The magnetization curve of a spin-(½, 1, ½) Heisenberg strip with three sites, one square and one pendant spin per cell

Each cell n ∈ ℤ has spins aₙ, bₙ and cₙ of lengths ½, 1 and ½ (ħ = 1), and

H = H₀ − h Sᶻ_total, with H₀ = Σₙ [aₙ·bₙ + aₙ·cₙ + cₙ·aₙ₊₂ + 2 cₙ·cₙ₊₁].

Bound M, the ground state's Sᶻ per cell, for h ≥ 0.

Bounds on energies, M and h are rounded outwards (lower ones down, upper ones up). Widths come from the printed bounds.

Let e(h) be the ground-state energy per cell. At h = 3.5, the translates of

K = 0.5 a₂·b₂ + 0.5 a₃·b₃ + 0.75 a₂·c₂ + 0.25 a₃·c₃ + c₁·a₃ + c₁·c₂ + c₂·c₃ − 1.25 aᶻ₂ − 2.25 aᶻ₃ − 1.75 bᶻ₂ − 1.75 bᶻ₃ − cᶻ₁ − 2 cᶻ₂ − 0.5 cᶻ₃

add up to H. The lowest sectors of K begin at −5.773 for total Sᶻ = 3/2 (47 states), −6.104 for 5/2 (23), −6.130 for 7/2 (7) and −5.5 for 9/2 (1). So e(3.5) ≥ −6.130.

Below, L ≤ e comes in the same way from clusters of up to ten spins, with optimized weights. These are separate certificates, which are not printed, and L(3.5) = −6.008 improves on the bound from K. A matrix-product state with ⟨H₀⟩ ≤ ε and magnetization m (both rounded safely) gives e ≤ U = ε − hm, rounded up. Reversing all spins shows that M ≥ 0 for h > 0. A ground state at h is a trial state at h′, so (h′ − h)M ≤ U(h) − L(h′), and the best h′ on each side gives the last column. A cluster certificate proves M = 2 for h > 5.312.

h | ε | m | U | L | proved M
0 | −2.1559 | 0 | −2.1559 | −2.276 | within ±0.66
0.5 | −2.0679 | 0.5974 | −2.3666 | −2.484 | 0.18 to 0.88
1 | −1.9436 | 0.7616 | −2.7052 | −2.822 | 0.44 to 1.07
1.5 | −1.6616 | 0.9847 | −3.1386 | −3.238 | 0.65 to 1.33
2 | −1.186 | 1.2563 | −3.6986 | −3.803 | 0.92 to 1.54
2.5 | −0.7437 | 1.4548 | −4.3807 | −4.499 | 1.15 to 1.63
3 | −0.4431 | 1.5652 | −5.1387 | −5.234 | 1.33 to 1.71
3.5 | −0.2227 | 1.6332 | −5.9389 | −6.008 | 1.43 to 1.77
4 | −0.0001 | 1.6926 | −6.7705 | −6.839 | 1.53 to 1.81
4.5 | 0.2769 | 1.7577 | −7.6327 | −7.708 | 1.62 to 1.87
5 | 0.7011 | 1.8466 | −8.5319 | −8.58 | 1.69 to 1.94
5.5 | 1.5 | 2 | −9.5 | −9.5 | 2

The trial magnetization rises at every step of this grid until it saturates.

At h = 2.5, the rows 2 and 3.5 give (−3.803 + 4.3807)/0.5 ≤ M ≤ (−4.3807 + 6.008)/1. That interval depends on the cluster (a run of sites in the order a₁, b₁, c₁, a₂, …) as follows. The row c₁…c₃ beats the −6.130 of K on the same cluster, because K has simple weights in place of the optimal ones.

best of up to three clusters of each length, by the sum of both L | L(2) | L(3.5) | M(2.5) | width, as a part of saturation | time
c₁…a₃ | −4.184 | −6.407 | 0.39 to 2 | 81% | 0.05 s
c₁…b₃ | −4.175 | −6.406 | 0.41 to 2 | 80% | 0.06 s
c₁…c₃ | −3.987 | −6.127 | 0.78 to 1.75 | 49% | 0.1 s
c₁…a₄ | −3.832 | −6.105 | 1.09 to 1.73 | 32% | 0.3 s
c₁…b₄ | −3.826 | −6.104 | 1.10 to 1.73 | 32% | 0.3 s
first table (up to 10 spins) | −3.803 | −6.008 | 1.15 to 1.63 | 24% | 1 s

The rounded table can't prove an exactly flat plateau, but it limits how wide one can be. A state of magnetization M has ⟨H₀⟩ ≥ L + hM for every row of the first table. To be a ground state it must lie at or below every trial energy, which is possible only between the fields listed here for chosen values of M.

M | ⟨H₀⟩ ≥ | lowest h | highest h
0 | −2.276 | 0 | (−2.0679 + 2.276)/0.5974 ≤ 0.35
1 | −1.738 | (−1.738 + 1.9436)/(1 − 0.7616) ≥ 0.86 | (−1.186 + 1.738)/(1.2563 − 1) ≤ 2.16